Bose–Hubbard model on the pyrochlore lattice at fixed chemical potential: moment bootstrap

Each site of the infinite pyrochlore lattice (corner-sharing tetrahedra) holds any number of bosons, n = b†b. A site has 6 neighbours.
H = −Σ_⟨ij⟩ (b_i†b_j + h.c.) + 6 Σ n_i(n_i − 1) − 8 Σ n_i.
Bound e, the lowest energy per site over all particle numbers.

Bounds and proved ranges are rounded outwards (lower ends down, upper ends up). Gaps come from the rounded bounds.

For a first lower bound, dropping (b_i − b_j)†(b_i − b_j) ≥ 0 from every bond leaves 6n(n − 1) − 14n on each site. For n = 0, 1, 2, … this convex function starts 0, −14, −16, −6, 16, so e ≥ −16.

Trial states give the upper bounds −11.613 from a mean-field product with ⟨n⟩ = 1.48 and |⟨b⟩| = 1.09; −11.687 from a product of clusters of 4 sites.

The bootstrap works with the moments of a large periodic lattice's ground state, which stays a ground state when averaged over the space group, complex conjugation and the global phase. Let 1 be a neighbour of site 0, and average over the choices. Then
e = −8⟨n⟩ + 6⟨b†²b²⟩ − 6⟨b₀†b₁⟩.
Minimizing this under constraints that the ground state obeys gives a lower bound. For any operators O, the matrix ⟨O†O′⟩ is positive (positivity), and ⟨[H, O]⟩ = 0 (stationarity). As no O can lower the energy, the matrix G(O, O′) = ½⟨O†[H, O′] + O′†[H, O]⟩ is positive too (stability). For example,
G(b, b) = 8⟨n⟩ − 12⟨b†²b²⟩ + 6⟨b₀†b₁⟩
G(b†, b†) = −8 + 16⟨n⟩ + 12⟨b†²b²⟩ − 6⟨b₀†b₁⟩
G(n, n) = 6⟨b₀†b₁⟩
G(b², b²) = 4⟨b†²b²⟩ − 24⟨b†³b³⟩ + 12⟨b₀†²b₀b₁⟩
G(b†b², b†b²) = −4⟨b†²b²⟩ − 28⟨b†³b³⟩ − 12⟨b†⁴b⁴⟩ + 12⟨b₀†²b₀b₁⟩ + 6⟨b₀†³b₀²b₁⟩
G(b†², b†²) = −8 + 128⟨n⟩ + 140⟨b†²b²⟩ + 24⟨b†³b³⟩ − 24⟨b₀†b₁⟩ − 12⟨b₀†²b₀b₁⟩
G(b, b†b²) = −4⟨b†²b²⟩ − 12⟨b†³b³⟩ + 6⟨b₀†²b₀b₁⟩

The first rung is positivity for the operators 1, b₀², b₀³, and b, b† and n on site 0 and its 6 neighbours. Later rungs add stationarity and stability, which grow with the moments in use, and these groups of operators with their adjoints (not counting any that the first rung has):
hops (12 operators): b_i†b_j, n_j on bonds at site 0
far (36 operators): b within two steps
cubics (62 operators): b_i, n_i b_i, n_i b_j, b_i†b_j² on the hops' bonds
pairs (25 operators): b_i², b_i b_j there
quartics (37 operators): b_i†²b_i², b_i†²b_i b_j, n_i n_j there
integers: ⟨O†(n₀ − m)(n₀ − m − 1)O′⟩ is positive, for m = 0…3 and O of degree 2 or less
Each dual certificate is checked in interval arithmetic. Its residual is controlled by a priori bounds ⟨b†ᵏbᵏ⟩ ≤ 2.2, 2.6, 2.2, 2.0, … for k = 1, 2, …, which follow from G(bᵏ, bᵏ) ≥ 0.

Each row keeps the earlier constraints. Where there was a choice, the first column shows the gap that each candidate would leave, and the best was taken. Gaps to −11.687 are relative to the size of the best trial state's hopping energy, which is 7.22.
gap if added | added | moments | largest matrix | e ≥ | gap | seconds (other candidates excluded)
– | first rung | 9 | 8 | −16.667 | 69% | 0.03
– | stationarity and stability | 16 | 8 | −16.667 | 69% | 0.03
hops 13%, far 69%, cubics 16%, pairs 69%, quartics 45%, integers 60% | hops | 68 | 20 | −12.627 | 13% | 0.07
far 13%, cubics 8.8%, pairs 9.4%, quartics 6.8%, integers 13% | quartics | 179 | 57 | −12.176 | 6.8% | 0.3
far 6.8%, cubics 6.2%, pairs 6.8%, integers 6.6% | cubics | 452 | 57 | −12.134 | 6.2% | 1
far 4.6%, pairs 6.2%, integers 6.0% | far | 706 | 57 | −12.020 | 4.6% | 3
pairs 4.6%, integers 4.5% | integers | 706 | 57 | −12.013 | 4.5% | 3
– | pairs | 706 | 57 | −12.009 | 4.5% | 4
The last rung has 68 stationarity equations. Its gap is 9.9% without stability, 8.8%* without quartics, 6.7% without hops, 6.5% without cubics, 6.0% without far, 4.6% without integers and still 4.5% without pairs or without stationarity. An asterisk means that the solver stalled short of the optimum, and the entry is the best that was certified with those constraints or some of them.

Some optimal moments of the first and last rungs follow. They are uncertified, and quantities at an optimum use their unrounded values. Extremizing a moment on the last rung, with the energy held below the best trial state's, proves a range for it. A dash marks a first-rung moment that isn't in e.
moment | first rung | last rung | proved range
⟨n⟩ | 1.67 | 1.50 | 1.39 to 1.60
⟨b†²b²⟩ | 1.11 | 1.23 | 1.00 to 1.45
⟨b₀†b₁⟩ | 1.67 | 1.23 | 1.06 to 1.31
⟨n₀n₁⟩ | – | 2.18 | 1.88 to 2.47
⟨b†³b³⟩ | – | 0.43 | 0.28 to 0.56
At the last optimum, G(b, b†b²)² ≤ G(b, b) G(b†b², b†b²) reads 1.69² ≤ 4.66 × 3.02. The density is strictly between 1 and 2, which excludes a Mott insulator of integer filling. In all, −12.009 ≤ e ≤ −11.687. Fitted to the last rung's moments, the operator A ≈ b₀ + 1.03n₀b₀ − 0.33 Σ_j b_j + 0.051n₀ Σ_j b_j − 0.09 Σ_j n_j b_j has ⟨A†A⟩ = 2.5×10⁻⁶ before rounding, against 1.5 for its first term alone, so its square is a nearly tight constraint.

With stationarity, stability, hops, quartics and cubics added, at other chemical potentials:
coefficient of Σ n | e ≥ | trial state's e | ⟨n⟩
−2 | −4.69 | −4.33 | 0.81 to 1.11
−5 | −8.02 | −7.62 | 1.07 to 1.38
−11 | −17.04 | −16.54 | 1.60 to 1.89
−14 | −22.71 | −22.18 | 1.86 to 2.14